Ground-state bootstrap of a soft mode with three components

On the whole of ℝ³, with ħ = 1, H = ½(p_x² + p_y² + p_z²) + V and
  V = (x² + y² + z²) − 0.1(x² + y² + z²)² + 0.25(x²y² + x²z² + y²z²) + 0.25(x² + y² + z²)³ + 0.5x.
Bound the ground energy E₀ on both sides.

Bounds, including derived ones, are rounded outwards (lower ones down, upper ones up). Widths, growth factors and percentages come from the printed numbers, and keep two significant digits.

Expanded, V = 0.25x⁶ + 0.75x⁴y² + 0.75x⁴z² + 0.75x²y⁴ + 1.5x²y²z² + 0.75x²z⁴ + 0.25y⁶ + 0.75y⁴z² + 0.75y²z⁴ + 0.25z⁶ − 0.1x⁴ + 0.05x²y² + 0.05x²z² − 0.1y⁴ + 0.05y²z² − 0.1z⁴ + x² + y² + z² + 0.5x. The ground state is invariant under z → −z, y → −y and (y, z) → (z, y). The partial derivatives of V are
  V_x = 1.5x⁵ + 3x³y² + 3x³z² + 1.5xy⁴ + 3xy²z² + 1.5xz⁴ − 0.4x³ + 0.1xy² + 0.1xz² + 2x + 0.5
  V_y = 1.5x⁴y + 3x²y³ + 3x²yz² + 1.5y⁵ + 3y³z² + 1.5yz⁴ + 0.1x²y − 0.4y³ + 0.1yz² + 2y
  V_z = 1.5x⁴z + 3x²y²z + 3x²z³ + 1.5y⁴z + 3y²z³ + 1.5z⁵ + 0.1x²z + 0.1y²z − 0.4z³ + 2z
Stationarity, ⟨[H, O]⟩ = 0, gives
  O = xp_x: ⟨p_x²⟩ = 1.5⟨x⁶⟩ + 3⟨x⁴y²⟩ + 3⟨x⁴z²⟩ + 1.5⟨x²y⁴⟩ + 3⟨x²y²z²⟩ + 1.5⟨x²z⁴⟩ − 0.4⟨x⁴⟩ + 0.1⟨x²y²⟩ + 0.1⟨x²z²⟩ + 2⟨x²⟩ + 0.5⟨x⟩
  O = yp_y: ⟨p_y²⟩ = 1.5⟨x⁴y²⟩ + 3⟨x²y⁴⟩ + 3⟨x²y²z²⟩ + 1.5⟨y⁶⟩ + 3⟨y⁴z²⟩ + 1.5⟨y²z⁴⟩ + 0.1⟨x²y²⟩ − 0.4⟨y⁴⟩ + 0.1⟨y²z²⟩ + 2⟨y²⟩
  O = p_x: 1.5⟨x⁵⟩ + 3⟨x³y²⟩ + 3⟨x³z²⟩ + 1.5⟨xy⁴⟩ + 3⟨xy²z²⟩ + 1.5⟨xz⁴⟩ − 0.4⟨x³⟩ + 0.1⟨xy²⟩ + 0.1⟨xz²⟩ + 2⟨x⟩ + 0.5 = 0
So E₀ = ⟨ε⟩, with ε = x⁶ + 3x⁴y² + 3x⁴z² + 3x²y⁴ + 6x²y²z² + 3x²z⁴ + y⁶ + 3y⁴z² + 3y²z⁴ + z⁶ − 0.3x⁴ + 0.15x²y² + 0.15x²z² − 0.3y⁴ + 0.15y²z² − 0.3z⁴ + 2x² + 2y² + 2z² + 0.75x.

Every state has ⟨O†O⟩ ≥ 0, and the ground state also has ⟨O†[H, O]⟩ ≥ 0, as O cannot lower its energy. For O = ∂_x + W, with a polynomial W, these are ⟨P⟩ ≥ 0 and ⟨N⟩ ≥ 0, where
  P = xV_x + W² − W_x, N = ½V_xx − 2WV_x + 0.5|∇W|², and likewise in the other variables.

From below:
  O = ∂_x + 0.26 + 1.7x − 0.03x² − 0.02y² − 0.02z² + 0.27x³ + 0.34xy² + 0.34xz²: P₁ = 1.5729x⁶ + 3.1836x⁴y² + 3.1836x⁴z² + 1.6156x²y⁴ + 3.2312x²y²z² + 1.6156x²z⁴ − 0.0162x⁵ − 0.0312x³y² − 0.0312x³z² − 0.0136xy⁴ − 0.0272xy²z² − 0.0136xz⁴ + 0.5189x⁴ + 1.2572x²y² + 1.2572x²z² + 0.0004y⁴ + 0.0008y²z² + 0.0004z⁴ + 0.0384x³ + 0.1088xy² + 0.1088xz² + 4.0644x² − 0.3504y² − 0.3504z² + 1.444x − 1.6324
  O = ∂_y + 1.7y − 0.02xy + 0.3x²y + 0.26y³ + 0.32yz²: P₂ = 1.59x⁴y² + 3.156x²y⁴ + 3.192x²y²z² + 1.5676y⁶ + 3.1664y⁴z² + 1.6024y²z⁴ − 0.012x³y² − 0.0104xy⁴ − 0.0128xy²z² + 1.1204x²y² + 0.484y⁴ + 1.188y²z² − 0.068xy² − 0.3x² + 4.11y² − 0.32z² + 0.02x − 1.7
  O = ∂_z + 1.7z − 0.02xz + 0.3x²z + 0.32y²z + 0.26z³: P₃ = 1.59x⁴z² + 3.192x²y²z² + 3.156x²z⁴ + 1.6024y⁴z² + 3.1664y²z⁴ + 1.5676z⁶ − 0.012x³z² − 0.0128xy²z² − 0.0104xz⁴ + 1.1204x²z² + 1.188y²z² + 0.484z⁴ − 0.068xz² − 0.3x² − 0.32y² + 4.11z² + 0.02x − 1.7
  ε − 0.485P₁ − 0.49P₂ − 0.49P₃ − 0.005V_x = 0.2371435x⁶ + 0.676854x⁴y² + 0.676854x⁴z² + 0.669994x²y⁴ + 1.304708x²y²z² + 0.669994x²z⁴ + 0.231876y⁶ + 0.663288y⁴z² + 0.663288y²z⁴ + 0.231876z⁶ + 0.000357x⁵ + 0.006012x³y² + 0.006012x³z² + 0.004192xy⁴ + 0.010736xy²z² + 0.004192xz⁴ − 0.5516665x⁴ − 1.008738x²y² − 1.008738x²z² − 0.537354y⁴ − 1.014628y²z² − 0.537354z⁴ − 0.016624x³ − 0.019948xy² − 0.019948xz² + 0.322766x² + 0.312844y² + 0.312844z² + 0.02006x + 2.455214
This is 2.453 plus a sum of squares, whose exact Gram blocks have sizes 6, 5 and 5.
Hence E₀ ≥ 2.453.

From above:
  O = ∂_x + 2.4x: N₄ = −7.2x⁶ − 14.4x⁴y² − 14.4x⁴z² − 7.2x²y⁴ − 14.4x²y²z² − 7.2x²z⁴ + 5.67x⁴ + 4.02x²y² + 4.02x²z² + 0.75y⁴ + 1.5y²z² + 0.75z⁴ − 10.2x² + 0.05y² + 0.05z² − 2.4x + 3.88
  O = ∂_y + 2.4y: N₅ = −7.2x⁴y² − 14.4x²y⁴ − 14.4x²y²z² − 7.2y⁶ − 14.4y⁴z² − 7.2y²z⁴ + 0.75x⁴ + 4.02x²y² + 1.5x²z² + 5.67y⁴ + 4.02y²z² + 0.75z⁴ + 0.05x² − 10.2y² + 0.05z² + 3.88
  O = ∂_z + 2.4z: N₆ = −7.2x⁴z² − 14.4x²y²z² − 14.4x²z⁴ − 7.2y⁴z² − 14.4y²z⁴ − 7.2z⁶ + 0.75x⁴ + 1.5x²y² + 4.02x²z² + 0.75y⁴ + 4.02y²z² + 5.67z⁴ + 0.05x² + 0.05y² − 10.2z² + 3.88
  −ε − 0.25N₄ − 0.25N₅ − 0.25N₆ + 0.05V_x = 0.8x⁶ + 2.4x⁴y² + 2.4x⁴z² + 2.4x²y⁴ + 4.8x²y²z² + 2.4x²z⁴ + 0.8y⁶ + 2.4y⁴z² + 2.4y²z⁴ + 0.8z⁶ + 0.075x⁵ + 0.15x³y² + 0.15x³z² + 0.075xy⁴ + 0.15xy²z² + 0.075xz⁴ − 1.4925x⁴ − 2.535x²y² − 2.535x²z² − 1.4925y⁴ − 2.535y²z² − 1.4925z⁴ − 0.02x³ + 0.005xy² + 0.005xz² + 0.525x² + 0.525y² + 0.525z² − 0.05x − 2.885
This is −3.09 plus a sum of squares, whose exact Gram blocks have sizes 8, 4 and 4.
Hence E₀ ≤ 3.09.

Give weight 1 to x, y and z and weight 3 to each momentum. Both conditions, for all O up to a total weight, and stationarity, for products of two such O, form a semidefinite program in the moments. Its least and greatest ⟨H⟩ bound E₀, and its duals are checked exactly. The width between the bounds is relative to the zero-point energy, E₀ − min V ≈ 2.60.

constraints | free moments | lower | upper | width | seconds
⟨V⟩ with position moments only | 19 | −0.0629 | none | — | 0.02
weight 3, without ⟨O†[H, O]⟩ ≥ 0 | 18 | 2.464 | none | — | 0.04
weight 3 (23 operators) | 24 | 2.464 | 2.87 | 0.16 | 0.06
weight 4 (47 operators) | 52 | 2.516 | 2.549 | 0.013 | 0.2
weight 5 (86 operators) | 94 | 2.53442 | 2.53573 | 5.0×10⁻⁴ | 1
weight 6 (150 operators) | 150 | 2.534810 | 2.534862 | 2.0×10⁻⁵ | 6
weight 7 (249 operators) | 239 | 2.53482749 | 2.53482755 | 2.3×10⁻⁸ | 48

Trial states give E₀ ≤ 2.551 (Hartree product) and E₀ ≤ 2.53482752 (24 oscillator states a variable). The bootstrap's upper bound passes the first at weight 4.

With constraints left out at weight 5, each bound's distance from the opposite end of the best interval, [2.53482749, 2.53482752], grows by the factor in brackets:

restriction | lower | upper
no O above weight 3 mixes variables | 2.504 (×76) | 2.72 (×210)
⟨O†O⟩ only without momenta | 1.99 (×1300) | 2.65 (×130)
⟨O†[H, O]⟩ ≥ 0 only to weight 4, stationarity kept | 2.53414 (×1.7) | 2.5423 (×8.3)
⟨O†O⟩ only to weight 4 | 2.519 (×39) | 2.549 (×16)
no O of weight 5 acts on x | 2.5263 (×21) | 2.5438 (×9.9)

The same constraints bound other means. The further columns are uncertified.

mean of | certified at weight 5 | a loose optimum at weight 3, without ⟨O†[H, O]⟩ ≥ 0 | Hartree product state
x | [−0.11783, −0.11722] | −0.12 | −0.11
x² | [0.25406, 0.25463] | 0.26 | 0.25
y² | [0.24171, 0.24221] | 0.25 | 0.24
x²y² | [0.05685, 0.05705] | 0.063 | 0.059
y²z² | [0.05428, 0.05456] | 0.060 | 0.056
x⁴ | [0.17998, 0.18058] | 0.20 | 0.17
p_x² | [1.05787, 1.05878] | 1.02 | 1.07

O = y + 0.02xy − 0.07x²y − 0.06y³ − 0.07yz² has zero mean, ⟨O[H, O]⟩ ≤ 0.4262 and ⟨O²⟩ ≥ 0.2071, so E₁ − E₀ ≤ 2.058 (diagonalization gives 2.056). The variance of y is at least 0.241, so the dipole sum rule makes its polarizability at least 4 × 0.241² ≥ 0.232. A Gaussian with variances 0.23, 0.23 and 0.23, centred at (−0.11, 0, 0), gives E₀ ≤ 2.5729, above the best upper bound by 1.5% of the zero-point energy.